Free energy of the spin-½ transverse-field Ising antiferromagnet on the rutile net with two types of bond at T = 4

The infinite rutile net has sites A to F in each cell (x,y,z). With a bare letter meaning cell 0, the bonds of type 1 are the translates of A–B(1,0,0), A–C(0,−1,0), A–D, A–D(0,0,−1), A–E, A–E(0,0,−1), B–F, B–F(0,0,−1), C–F and C–F(0,0,−1); those of type 2 are the translates of D–F(1,−1,0) and E–F. Each site has Pauli matrices X, Y, Z, and H is the sum of XᵢXⱼ over bonds of type 1, (1/4) XᵢXⱼ over bonds of type 2 and −Zᵢ over sites. Bound f = −T ln tr e^(−H/T) per site.

Bounds are rounded outwards (lower ones down, upper ones up). Gaps and their scale Δ come from the printed numbers, and Δ is rounded up.

Cover the lattice with copies of a tile of N sites. The product of their Gibbs states gives Nf ≤ −T ln tr e^(−H_tile/T) + ⟨cut bonds⟩ (Gibbs–Bogoliubov).

The tile 1 = B, 2 = C, 3 = F, 4 = A(0,1,0), 5 = D(0,1,0), 6 = E(0,1,0) has the trace e^(1.83) + e^(1.72) + e^(1.44) + e^(1.33) + e^(1.19) + … ≈ 89.39, and the cut bonds average zero, so f ≤ −2.9953.

Now order the sites by z, then y, then x, then letter. Give each a shield, a few earlier sites, and let h be its bonds to earlier sites plus its field. By strong subadditivity, f is at least the mean over sites of ⟨h⟩ − T[S(site and shield) − S(shield)]. Each term alone is at least −T ln λmax(R), where R is e^(−h/T) traced over the site.
A has the earlier neighbours C(0,−1,0), E(0,0,−1), D(0,0,−1), and R has eigenvalues 2.126 (×6), 2.658 (×2). Its shield then grows by F(1,0,−1).
B has the earlier neighbours A(−1,0,0), F(0,0,−1), and R has eigenvalues 2.063 (×2), 2.321 (×2). Its shield then grows by A, D(0,1,−1).
C has the earlier neighbour F(0,0,−1), and R = 2.126. Its shield then grows by D(0,1,−1), E(0,1,−1), B.
D has the earlier neighbours A, F(1,−1,0), and R has eigenvalues 2.098 (×2), 2.162 (×2). Its shield then grows by F(0,−1,0), F(1,0,−1).
E has the earlier neighbour A, and R = 2.126. Its shield then grows by D, C, B.
F has the earlier neighbours E, C, B, and R has eigenvalues 2.067 (×4), 2.259 (×2), 2.391 (×2). Its shield then grows by D(−1,0,0).
So −(2/3) ln(2.658 × 2.321 × 2.126 × 2.162 × 2.126 × 2.391) gives f ≥ −3.32. The Markov entropy decomposition instead minimizes that mean over density matrices that agree wherever their images under H's symmetries overlap, with shields grown to k sites. Its gap to the best tiling's f ≤ −2.9953 is given relative to Δ = 0.347, the most that the best lower bound lets f lie below −T ln 2.
k | unknown averages | f ≥ | gap/Δ | time
1 | 112 | −3.2488 | 73% | 0.3 s
2 | 122 | −3.2057 | 61% | 0.3 s
3 | 280 | −3.1690 | 50% | 0.6 s
4 | 1127 | −3.1194 | 36% | 4 s

These are some uncertified averages in the density matrices that attain those bounds.
average | k = 1 | k = 2 | k = 4
⟨XX⟩ on A, B(1,0,0) | −0.396 | −0.399 | −0.303
⟨XX⟩ on A, D | −0.394 | −0.316 | −0.265
⟨XX⟩ on B, F | −0.394 | −0.399 | −0.279
⟨XX⟩ on D, F(1,−1,0) | −0.391 | −0.315 | −0.165
⟨Z⟩ on A | 0.188 | 0.196 | 0.212
⟨Z⟩ on B | 0.210 | 0.214 | 0.226
⟨Z⟩ on D | 0.222 | 0.228 | 0.234
⟨Z⟩ on F | 0.204 | 0.194 | 0.220
⟨XX⟩ on C(0,−1,0), E(0,0,−1) | 0.953 | 0.394 | 0.106

With translations as the only lattice symmetry, k = 2 gives −3.2379. For comparison, the high-temperature series −T ln 2 − (43/32)T⁻¹ + (1387/3072)T⁻³ is no bound. It is set beside the bounds on f here.
T | k = 2 ≥ | tiles ≤ | series
16 | −11.198 | −11.147 | −11.174
8 | −5.763 | −5.658 | −5.712
4 | −3.206 | −2.995 | −3.101
2 | −2.185 | −1.800 | −2.002
1 | −1.934 | −1.366 | −1.585